Stretching zero-point energy of pyruvic acid

Consider the 9 bonds of pyruvic acid (SMILES CC(=O)C(=O)O), with the dihedrals O(terminal)–C–C–O near 180° and O–C–O–H near 0°, leaving out all other motion: 1 is C–C (1.550 Å, a = 1.92 Å⁻¹); 2 is C–O (1.205 Å, a = 2.22 Å⁻¹); 3 is C–C (1.506 Å, a = 1.86 Å⁻¹); 4 is C–O (1.206 Å, a = 2.23 Å⁻¹); 5 is C–O (1.334 Å, a = 2.23 Å⁻¹); 6 and 7 are C–H (1.102 Å, a = 1.92 Å⁻¹); 8 is C–H (1.097 Å, a = 1.91 Å⁻¹); 9 is O–H (0.973 Å, a = 2.32 Å⁻¹). With Δrᵢ a bond's extension and aᵢ its Morse parameter, let xᵢ = aᵢΔrᵢ ∈ ℝ, pᵢ = −i∂/∂xᵢ and yᵢ = 1 − exp(−xᵢ). Wilson's kinetic matrix and B3LYP/def2-SVP force constants, rounded and without couplings under 0.4%, give symmetric matrices g and f. In cm⁻¹, H = p·gp + y·fy, with

p·gp = 10.4p₁² + 12.1p₂² + 9.72p₃² + 12.2(p₄² + p₅²) + 66.8(p₆² + p₇²) + 66.1p₈² + 95.7p₉² − 6.1p₁p₂ − 4.2p₁p₃ − 6.5p₁p₄ − 4.6p₁p₅ − 6.7p₂p₃ − 3.5(p₃p₆ + p₃p₇) − 3.3p₃p₈ − 7.9p₄p₅ − 3.2p₅p₉ − 2.9p₆p₇ − 3.6(p₆p₈ + p₇p₈),
y·fy = 25500y₁² + 71500y₂² + 32500y₃² + 70000y₄² + 35300y₅² + 36200(y₆² + y₇²) + 37700y₈² + 36900y₉² + 9400y₁y₂ + 3200(y₁y₃ + y₁y₅) + 5800y₁y₄ − 460y₁y₉ + 8800y₂y₃ + 950y₂y₄ + 1000y₂y₅ + 820y₃y₄ + 850(y₃y₆ + y₃y₇) + 290y₃y₈ + 13000y₄y₅ − 980y₄y₉ + 1600y₅y₉ + 350y₆y₇.

Bound its lowest eigenvalue E. All claims are about this model, not about experiment.

Bounds, including any figure marked "at least", are rounded outwards (lower ones down, upper ones up); within lower bounds, ε and d·η/2 are rounded up, and the bonds' energies down. The percentages below come from the printed numbers.

Uncoupled, each bond would be a Morse oscillator with energy √(gᵢᵢfᵢᵢ) − gᵢᵢ/4, in all 512.376 + 927.109 + 559.620 + 921.071 + 653.197 + 2·1538.343 + 1562.072 + 1855.258 = 10067.389. Since |2gᵢⱼpᵢpⱼ| ≤ ε(gᵢᵢpᵢ² + gⱼⱼpⱼ²) for ε = |gᵢⱼ|/√(gᵢᵢgⱼⱼ), and likewise for f, paying for the cross terms leaves the shares (0.025, 0.419, 0.278, 0.387, 0.424, 0.881, 0.881, 0.878, 0.953) of the gᵢᵢ and (0.702, 0.78, 0.812, 0.774, 0.782, 0.982, 0.982, 0.995, 0.959) of the fᵢᵢ. So E ≥ 68.15 + 530.47 + 266.36 + 504.59 + 376.58 + 2·1431.67 + 1460.96 + 1773.68 = 7844.13, and with one quantum in bond 1 the next level is at least 7980.06.

Completing a square with any vector field F(x) gives p·gp ≥ div F − F·g⁻¹F. Take F = N(y − η) for a matrix N with diagonal d, so that div F = Σdᵢ(1 − yᵢ), and put η = f⁻¹d/2. What remains is a quadratic form, and

E ≥ tr N − d·η/2 whenever f − Nᵀg⁻¹N ⪰ 0.

For N = diag(218.6, 636.5, 292.8, 621.8, 430.9, 1472.9, 1472.9, 1488.1, 1845.1) that matrix has the pivots 18400, 26900, 20000, 22500, 10900, 3070, 2620, 986, 2.35, and E ≥ 8479.6 − 71.78. The choice N = √(gf) makes the matrix vanish. Its trace is half the sum of the harmonic frequencies 748.4, 1098.0, 1291.1, 1855.4, 1858.8, 3049.8, 3136.1, 3190.7, 3757.6, which before their rounding is at least 9992.90. It has d = (464.21, 909.16, 532.65, 897.47, 623.81, 1554.37, 1554.37, 1578.02, 1878.85) and η = (0.00686, 0.00543, 0.00640, 0.00559, 0.00684, 0.0213, 0.0213, 0.0209, 0.0254), whose unrounded values give d·η/2 ≤ 83.89.

From above, take the product of exp(−bᵢ(1 − mᵢ)xᵢ + bᵢyᵢ), with b = (49.52, 76.87, 57.82, 75.75, 53.79, 23.28, 23.28, 23.88, 19.64) and means ⟨y⟩ = m = (0.00779, 0.00549, 0.0068, 0.00571, 0.00724, 0.0213, 0.0213, 0.0209, 0.0254). Its energy is 4992.91 (kinetic) + 4992.55 (variances) + 84.94 (m·fm). Ritz's method multiplies it by polynomials in y. Each distance below is to the best opposite bound, 9909.01 or 9909.88, relative to the anharmonic correction 83.89.

method | bound | distance | time
N diagonal | ≥ 8407.82 | 1790% | 40 ms
N on bonds that meet (35 entries) | ≥ 9882.1 | 33% | 100 ms
N full (81 entries) | ≥ 9909.01 | 1.0% | 30 ms
degree 0 (1 function) | ≤ 10070.5 | 193% | 70 ms
degree 2 (55 functions) | ≤ 9927.7 | 22% | 80 ms
degree 4 (715 functions) | ≤ 9911.9 | 3.4% | 200 ms
degree 6 (5005 functions) | ≤ 9909.88 | 1.0% | 700 ms

Temple's inequality cannot start, since 7980.06 is 1930 below the trial energy. So 9909.01 ≤ E ≤ 9909.88 for pyruvic acid, and the uncoupled value is too high by at least 150.

Forcing some entries of N to zero, and maximizing its trace again, shows what the 5 kinds of pair with the largest |NᵢⱼNⱼᵢ| are worth; the loss is the fall in the lower bound. Couplings are relative to the geometric mean of the diagonal, and the correlation of the y's is the Ritz state's.

pairs | bonds | in g | in f | correlation | loss
(1,4) | C–C, C–O | −0.289 | 0.069 | −0.179 | 160
(2,3) | C–O, C–C | −0.309 | 0.091 | −0.196 | 170
(4,5) | C–O, C–O | −0.324 | 0.131 | −0.228 | 160
(1,5) | C–C, C–O | −0.204 | 0.053 | −0.145 | 110
(1,3) | C–C, C–C | −0.209 | 0.056 | −0.151 | 110

For other masses, recalculate the full N, and the Ritz value at degree 6 with b and m adapted to the new g. A deuteron on bond 6 makes g₆₆ = 35.99 and 9501.78 ≤ E ≤ 9502.66. A deuteron on bond 8 makes g₈₈ = 35.61 and 9495.53 ≤ E ≤ 9496.41. A deuteron on bond 9 makes g₉₉ = 50.72 and 9408.56 ≤ E ≤ 9409.43. In this model deuterium therefore prefers bond 9 (O–H), by at least 86 cm⁻¹.

Gaps and ratios use the printed bounds unless stated. Intermediate decimals and uncertified values are each rounded from full precision. The final lower bound is that of the full N, kept to eight decimals.